Local-energy lower bounds in the M = 0⁻ sector of charges −2, −1, +2 with masses 4, 1, 3 in a plane

Particles 1, 2 and 3 have charges −2, −1, +2 and masses 4, 1, 3, and move in a continuous plane, with 1/r potentials. With ħ = 1,
H = p₁²/8 + p₂²/2 + p₃²/6 − 4/r₁ − 2/r₂ + 2/r₁₂,
where r₁ and r₂ are measured from particle 3 and p₃ = −p₁ − p₂.
The M = 0⁻ sector has angular momentum 0 and odd parity under reflection. It has no s orbitals, so its continuum starts at E∞ = −6.09523809…, the 2p energy of the pair (1, 3), whose reduced mass is 12/7. Bound the bottom E₁ of its spectrum from below without knowing any higher level, with gaps relative to |E∞|.

Bounds are rounded outwards (lower ones down, upper ones up). Gaps come from the printed numbers, as does the final percentage, which is rounded up.

Barta's inequality. Every function of the sector is A times a function of r₁, r₂, r₁₂, with A = x₁y₂ − y₁x₂. Take φ = N exp(−S) with N = A, which needn't be normalizable. Writing ψ = φf gives ⟨H⟩ = ∫ |φ|² Σᵢ|∇ᵢf|²/(2mᵢ) + ⟨Hφ/φ⟩, so E₁ is at least the infimum of the local energy Hφ/φ = V + Σᵢ(ΔᵢS − |∇ᵢS|² + 2∇ᵢS·∇ᵢN/N)/(2mᵢ), as the kinetic energy annihilates N. The poles of the potential V cancel if S's slope in each distance is exactly that pair's reduced mass times its attraction, divided by ½ (in a plane) plus the order of N's zero where that pair meets, here (12/7) × 4/1.5, 0.75 × 2/1.5 and −0.8 × 2/1.5. That gives S₀ = (32/7)r₁ + r₂ − (16/15)r₁₂ and, with θᵢ the angle at particle i,
Hφ/φ = −2354/315 + (128/105) cos θ₁ + (16/15) cos θ₂ − (32/21) cos θ₃.
This is least on a straight line, since a stationary triangle would need all three cosines' coefficients to share a strict sign. With particle 1, 2 or 3 in the middle it is −2882/315, −398/45 or −1154/315, so E₁ ≥ −2882/315. Dropping the repulsion and p₃² gives −136/9, which is worse. From above, 111 Hylleraas terms reach only −6.0951686, so the bound is E₁ ≤ E∞ ≤ −6.0952380.

Cubic corrections. Take S = S₀ + P/(ℓ² + r₁² + r₂²) with ℓ = 0.7, where the cubic P leaves those slopes unchanged wherever two particles meet. Hφ/φ is concave in P, so the best P solves a convex problem. Its terms were dropped one at a time, always the one least missed on a sample of triangles. The table admits them in the reverse order, and gives the best bound so far:
term added | E₁ ≥ | gap/|E∞|
r₂(r₁² − r₁₂²) | −2882/315 | 0.50
r₂² | −9.07 | 0.49
r₁³ | −8.75 | 0.44
[r₁r₂(r₁ + r₂ − r₁₂) + r₁₂(r₁² + r₂²)/2] | −8 | 0.31
r₂³ | −7.28 | 0.19
r₁(r₂² − r₁₂²) | −7.13 | 0.17
r₁₂³ | −6.49 | 0.065
r₁² | −6.279 | 0.030
r₁₂² | −6.236 | 0.023
r₁₂(r₁² − r₂²) | −6.214 | 0.019
With all the terms, ℓ = 0.3 gives −6.325, ℓ = 2 gives −6.384 and ℓ = 6 gives −7.33.

Certificates. Clearing denominators turns Hφ/φ − E into a polynomial of degree 11, and its Bernstein coefficients are checked to be nonnegative on boxes of size and shape that cover all triangles, however large. With P's coefficients rounded, which can cost a little,
P = 0.34r₂² − r₁³ − 0.95r₂(r₁² − r₁₂²) + 0.21[r₁r₂(r₁ + r₂ − r₁₂) + r₁₂(r₁² + r₂²)/2] proves E₁ ≥ −8.01;
P = 0.251r₂² − 1.84r₁³ − 1.23r₂³ − 1.02r₁₂³ − 1.1r₁(r₂² − r₁₂²) − 1.75r₂(r₁² − r₁₂²) + 1.93[r₁r₂(r₁ + r₂ − r₁₂) + r₁₂(r₁² + r₂²)/2] proves E₁ ≥ −6.499;
P = 1.48r₁² + 0.7208r₂² − 2.04r₁³ − 0.7837r₂³ − 0.46r₁₂³ − 0.83r₁(r₂² − r₁₂²) − 1.053r₂(r₁² − r₁₂²) + 1.015[r₁r₂(r₁ + r₂ − r₁₂) + r₁₂(r₁² + r₂²)/2] proves E₁ ≥ −6.28. On a few triangles, the local energy of S₀ compares as follows with that for the last P, whose three parts use the unrounded slopes:
r₁, r₂, r₁₂ | Hφ/φ for S₀ | S's three slopes | V | terms linear in S | quadratic term | Hφ/φ
0.2, 0.4, 0.6 | −3.66 | 5.17, 1.66, −0.736 | −21.667 | 29.243 | −4.928 | 2.648
0.2, 1, 0.8 | −9.15 | 4.69, 0.617, −0.157 | −19.500 | 20.967 | −7.743 | −6.276
0.2, 1, 1.2 | −3.66 | 4.82, 0.914, −0.241 | −20.333 | 22.165 | −5.391 | −3.559
0.4, 0.2, 0.2 | −8.84 | 4.72, 1.19, −0.803 | −10.00 | 14.18 | −9.73 | −5.55
0.4, 0.6, 0.8 | −5.32 | 4.70, 1.20, −0.394 | −10.83 | 12.16 | −6.31 | −4.98
0.6, 0.8, 1 | −5.89 | 4.16, 0.915, −0.180 | −7.17 | 6.70 | −5.38 | −5.85
1, 0.4, 0.8 | −7.67 | 3.10, 1.23, −0.278 | −6.50 | 7.83 | −4.61 | −3.28
1.2, 1.6, 2 | −5.89 | 3.44, 0.656, 0.110 | −3.58 | 2.60 | −3.87 | −4.85

What holds the cubic bound down at ℓ = 0.7. The dual optimum (uncertified) is a distribution over the triangles where Hφ/φ is least. Each row merges nearby triangles and shows the heaviest:
weight | r₁, r₂, r₁₂
64% | 0.44, 1.75, 1.91
18% | infinitely large, as 1.00 : 1.00 : ≈ 0 (flat)
13% | ≈ 0, 1.72, 1.72 (flat)
2% | infinitely large, as ≈ 0 : 1.00 : 1.00 (flat)
2% | 0.435, 0.435, ≈ 0 (flat)
1% | 0.616, ≈ 0, 0.616 (flat)
< 1% | all others

Higher degrees. Take S = S₀ + P/(ℓ² + r₁² + r₂²)ⁿ, with P of degree 2n + 1 and ℓ from a coarse scan:
n | coefficients | ℓ | E₁ ≥ | gap/|E∞| | seconds
1 | 10 | 0.7 | −6.214 | 0.019 | 2
2 | 40 | 0.5 | −6.0952992 | 1.0e-5 | 5
At n = 2 the search stopped at its tolerance, 1e-5 of the energy.
So −6.0952992 ≤ E₁ ≤ −6.0952380. That doesn't decide whether particle 2 binds, but any binding is under 0.0011% of |E∞|.